The three lowest ¹P° levels of O⁶⁺, with all forces screened at κ = 0.04

Two electrons move in continuous space around a fixed nucleus of charge 8. In atomic units,
H = p₁²/2 + p₂²/2 − 8exp(−0.04r₁)/r₁ − 8exp(−0.04r₂)/r₂ + exp(−0.04r₁₂)/r₁₂.
The ¹P° sector has L = 1, odd parity and symmetry in the positions of 1 and 2. Its continuum starts at E∞, the screened 1s energy of O⁷⁺. Enclose its lowest levels E₁ ≤ E₂ ≤ E₃, relative to the binding energies Bₖ = E∞ − Eₖ, taking the bound on E₄ from a homotopy.

Bounds and the final ranges are rounded outwards (lower ends down, upper ends up), but Ritz values along the path to the nearest. Gaps, shortfalls and margins come from the printed numbers, unless stated otherwise.

The start. Dropping exp(−0.04r₁₂)/r₁₂ leaves H(0), two electrons in −8exp(−0.04r)/r. Counting nodes in interval arithmetic gives −31.68119603 ≤ E∞ ≤ −31.68119602. Every other orbital lies above −7.7, and twice that exceeds E∞, so below E∞ one electron stays in 1s. Screening raises a level by between 0 and 0.32:
orbital | Coulomb | screened ≥ | Coulomb + 0.32
2p | −8.0000 | −7.6840 | −7.6800
3p | −3.5556 | −3.2454 | −3.2356
4p | −2.0000 | −1.6977 | −1.6800
5p | −1.2800 | −0.9875 | −0.9600
6p | −0.8889 | −0.6078 | −0.5689
7p | −0.6531 | −0.3847 | −0.3331
8p | −0.5000 | −0.2457 | −0.1800
Adding E∞, the lowest ¹P° levels of H(0) are at least −39.366 (1s2p), −34.927 (1s3p), −33.379 (1s4p), −32.669 (1s5p), −32.289 (1s6p), −32.066 (1s7p) and −31.927 (1s8p).

The homotopy. H(t) = H(0) + t exp(−0.04r₁₂)/r₁₂ increases with t, so a lower bound on a level holds for all later t. Each step picks a t at which level j is still under the known bound ρ on level j + 1, and bounds level j by Temple's inequality, Eⱼ ≥ ⟨H⟩ − σ²/(ρ − ⟨H⟩), for a function of 147 terms with variance σ². It starts from H(0)'s level 5, and rounds each bound down:
t | known | ⟨H(t)⟩ | σ² | new
1 | E₅ ≥ −32.289 | −32.4059 | 4.41e-5 | E₄ ≥ −32.407
So the index falls from 5 to 4, and that level's Ritz value at t = 1 is −32.406.

The lowest Ritz values along the path, in the homotopy's space of 147 terms:
t | E₁ | E₂ | E₃ | E₄
0 | −39.365 | −34.927 | −33.379 | −32.669
0.25 | −38.865 | −34.714 | −33.264 | −32.599
0.5 | −38.385 | −34.508 | −33.154 | −32.532
0.75 | −37.923 | −34.311 | −33.047 | −32.468
1 | −37.480 | −34.120 | −32.945 | −32.406

Temple and Lehmann. Take the bound on E₄ as ρ = −32.407. No level lies between E₃ and ρ, so (H − E₃)(H + 32.407) ≥ 0. Any ψ with ⟨H⟩ < −32.407 and variance σ² then gives E₃ ≥ ⟨H⟩ − σ²/(−32.407 − ⟨H⟩). Temple's bound uses the third Rayleigh–Ritz function, and Lehmann's the function that maximizes the right-hand side, among
ψ = [w₂P(Ω) + w₁P(Ω − 2)] exp(−8r₁ − 2.3r₂) + w₂P(Ω − 2) exp(−12r₁ − 12r₂) + (1 ↔ 2),
where wⱼ = xⱼ + iyⱼ, and each P(n) is any polynomial of degree n in r₁, r₂, r₁₂ (absent for n < 0). The table gives the Ritz upper bound, that function's variance, the two lower bounds, and the gap from Lehmann to Ritz.
Ω | terms | Ritz | σ² | Temple | Lehmann | gap/B₃ | seconds
1 | 4 | −1.0 | 458 | – | – | – | 0.02
2 | 12 | −32.4738 | 6.75 | −134 | −34.2 | 1.4 | 0.08
3 | 28 | −32.9012 | 0.864 | −34.7 | −33.11 | 0.17 | 0.1
4 | 55 | −32.9408 | 0.151 | −33.23 | −32.959 | 0.014 | 0.2
5 | 96 | −32.9447 | 0.0129 | −32.969 | −32.9462 | 0.0012 | 0.7
6 | 154 | −32.94495 | 0.00109 | −32.9470 | −32.94509 | 1.1e-4 | 2
Up to Ω = 1 the Ritz value exceeds −32.407, so no lower bound is given. Interval arithmetic certifies −32.94509 ≤ E₃ ≤ −32.94495, and the upper bound gives the scale B₃ ≈ 1.264.

A certificate of 10 terms:
ψ = (1 − 0.762r₂ + 0.125r₁₂ − 1.34r₂² − 0.0872r₁₂² + 0.735r₂³ + 0.0277r₂r₁₂²) w₂ exp(−8r₁ − 2.3r₂) + (0.011) w₁ exp(−8r₁ − 2.3r₂) + (1.1r₁ + 1.3r₁₂) w₂ exp(−12r₁ − 12r₂) + (1 ↔ 2)
has ⟨H⟩ ≈ −32.882 and σ² ≈ 0.136. Subtracting 0.136/0.475 gives E₃ ≥ −33.17, which is 0.18 B₃ short of the upper bound. Refitting without each term in turn, with unrounded coefficients, multiplies the shortfall by 3.4, 1.4, 1.4, 4.5, 1.3, 5.5, 1.2, 1.1, 1.2, 1.5.

Uncertified moments of three trial functions for E₃, where a cusp is the mean logarithmic slope of ψ at contact:
function | Ritz, Ω = 2 | Lehmann, Ω = 2 (mostly level 2) | Ritz, Ω = 6
⟨r₁⟩ = ⟨r₂⟩ | 1.127 | 1.085 | 1.750
⟨r₁₂⟩ | 2.075 | 1.991 | 3.318
⟨1/r₁₂⟩ | 0.9579 | 0.6625 | 0.4384
cusp in r₁ (Kato's value: −8) | −7.938 | −8.004 | −8.000

Level 2. The lower bound on E₃, rounded down, now serves as ρ = −32.95, with
ψ = [w₂P(Ω) + w₁P(Ω − 2)] exp(−8r₁ − 3r₂) + w₂P(Ω − 2) exp(−12r₁ − 12r₂) + (1 ↔ 2).
Ω | terms | Ritz | σ² | Temple | Lehmann | gap/B₂ | seconds
1 | 4 | −33.64 | 4.03 | −39.5 | −37.7 | 1.7 | 0.04
2 | 12 | −34.08 | 0.729 | −34.73 | −34.28 | 0.082 | 0.2
3 | 28 | −34.1185 | 0.1083 | −34.212 | −34.143 | 0.010 | 0.3
4 | 55 | −34.1203 | 0.00824 | −34.1274 | −34.1233 | 0.0012 | 0.5
5 | 96 | −34.120379 | 8.93e-4 | −34.12115 | −34.12073 | 1.4e-4 | 1
6 | 154 | −34.120382 | 7.09e-5 | −34.120443 | −34.120415 | 1.4e-5 | 3
At Ω = 2, by the unrounded values, Lehmann gives up about 0.013 in ⟨H⟩ to cut σ² from 0.729 to 0.226. So −34.120415 ≤ E₂ ≤ −34.120382, and the upper bound gives the scale B₂ ≈ 2.439.

A certificate of 9 terms:
ψ = (1 − 0.84r₂ + 0.27r₁₂ − 0.11r₁r₂ + 0.1r₁r₁₂ − 0.24r₁₂² − 0.46r₂³ − 0.26r₂²r₁₂ + 0.22r₂r₁₂²) w₂ exp(−8r₁ − 3r₂) + (1 ↔ 2)
has ⟨H⟩ ≈ −34.1157 and σ² ≈ 0.0667. Subtracting 0.0667/1.1657 gives E₂ ≥ −34.173, which is 0.022 B₂ short of the upper bound. Refitted without each term in turn, the shortfall grows by factors of 20, 5.9, 3.3, 1.1, 1.1, 2.6, 3.3, 1.2, 1.4.

Where the slack in E₂ is. By quadrature, each range of the larger distance holds these shares of the Ritz function's probability and variance:
max(r₁, r₂) | probability at Ω = 5 | σ² at Ω = 2 | σ² at Ω = 5
below 0.06 | < 0.1% | 5.4% | 7.6%
0.06 to 0.3 | 1.7% | 62.5% | 39.6%
0.3 to 2 | 61.1% | 28.1% | 47.0%
2 to 5 | 37.2% | 4.0% | 5.7%
above 5 | < 0.1% | < 0.1% | 0.1%

Level 1. The lower bound on E₂, rounded down, now serves as ρ = −34.13, with
ψ = [w₂P(Ω) + w₁P(Ω − 2)] exp(−8r₁ − 5.9r₂) + w₂P(Ω − 2) exp(−12r₁ − 12r₂) + (1 ↔ 2).
Ω | terms | Ritz | σ² | Temple | Lehmann | gap/B₁ | seconds
0 | 1 | −34.5137 | 67.6 | −211 | −211 | 30 | 0.01
1 | 4 | −37.0237 | 12.8 | −41.5 | −38.9 | 0.32 | 0.02
2 | 12 | −37.4280 | 3.52 | −38.5 | −37.55 | 0.021 | 0.07
3 | 28 | −37.4756 | 0.473 | −37.62 | −37.4847 | 0.0016 | 0.1
4 | 55 | −37.47964 | 0.0413 | −37.492 | −37.48026 | 1.1e-4 | 0.3
5 | 96 | −37.479895 | 0.00281 | −37.48074 | −37.479943 | 8.3e-6 | 0.8
6 | 154 | −37.4799089 | 1.59e-4 | −37.479957 | −37.4799130 | 7.1e-7 | 2
At Ω = 2, by the unrounded values, Lehmann gives up about 0.069 in ⟨H⟩ to cut σ² from 3.52 to 0.613. So −37.4799130 ≤ E₁ ≤ −37.4799089, and the upper bound gives the scale B₁ ≈ 5.799.

A certificate of 8 terms:
ψ = (r₂ − 0.34r₁r₂ + 0.32r₁r₁₂ + 1.1r₂³) w₂ exp(−8r₁ − 5.9r₂) + (0.17 − 0.23r₂) w₁ exp(−8r₁ − 5.9r₂) + (0.037 + 0.19r₁₂) w₂ exp(−12r₁ − 12r₂) + (1 ↔ 2)
has ⟨H⟩ ≈ −37.4424 and σ² ≈ 0.3199. Subtracting 0.3199/3.3124 gives E₁ ≥ −37.539, which is 0.010 B₁ short of the upper bound. Refitted without each term in turn, the shortfall grows by factors of 50, 3.6, 3.7, 12, 16, 5.4, 1.3, 1.7.

What mattered for E₁. With the space at Ω = 5 restricted in one way at a time, the unrounded bounds lie this far from the unrounded Ritz value at Ω = 6, in units of B₁:
restriction | terms | Ritz above | Lehmann below
full space | 96 | 2.3e-6 | 5.7e-6
without exp(−12r₁ − 12r₂) | 76 | 1.0e-5 | 2.8e-5
no r₁₂ in P | 41 | 0.0012 | 0.031
even powers of r₁₂ in P | 60 | 1.5e-4 | 0.018
P linear in r₁₂ | 68 | 3.8e-5 | 0.0028
P quadratic in r₁₂ | 84 | 3.7e-6 | 2.0e-4
only the factor w₂ | 76 | 5.4e-6 | 9.9e-6

What the starting level buys:
start at t = 0 | steps in t | E₄ ≥ | margin over E₃'s upper bound, in B₃
E₄ ≥ −32.669 | none | −32.669 | 0.22
E₅ ≥ −32.289 | 1 | −32.407 | 0.43
E₆ ≥ −32.066 | 1, 1 | −32.407 | 0.43
E₇ ≥ −31.927 | 1, 1, 1 | −32.407 | 0.43

What follows. One unit of energy is about 27.211 eV, and the approximate values come from the lower ends. The last 2 columns show how far each lower bound falls short of the best upper one, divided by that level's scale.
k | Bₖ | ≈ Bₖ in eV | H(0) | Lehmann
1 | 5.7987128 to 5.7987170 | 158 | 0.33 | 7.1e-7
2 | 2.439185 to 2.439219 | 66.4 | 0.33 | 1.4e-5
3 | 1.26375 to 1.26390 | 34.4 | 0.34 | 1.1e-4
The fourth ¹P° level is bound by at most 0.73.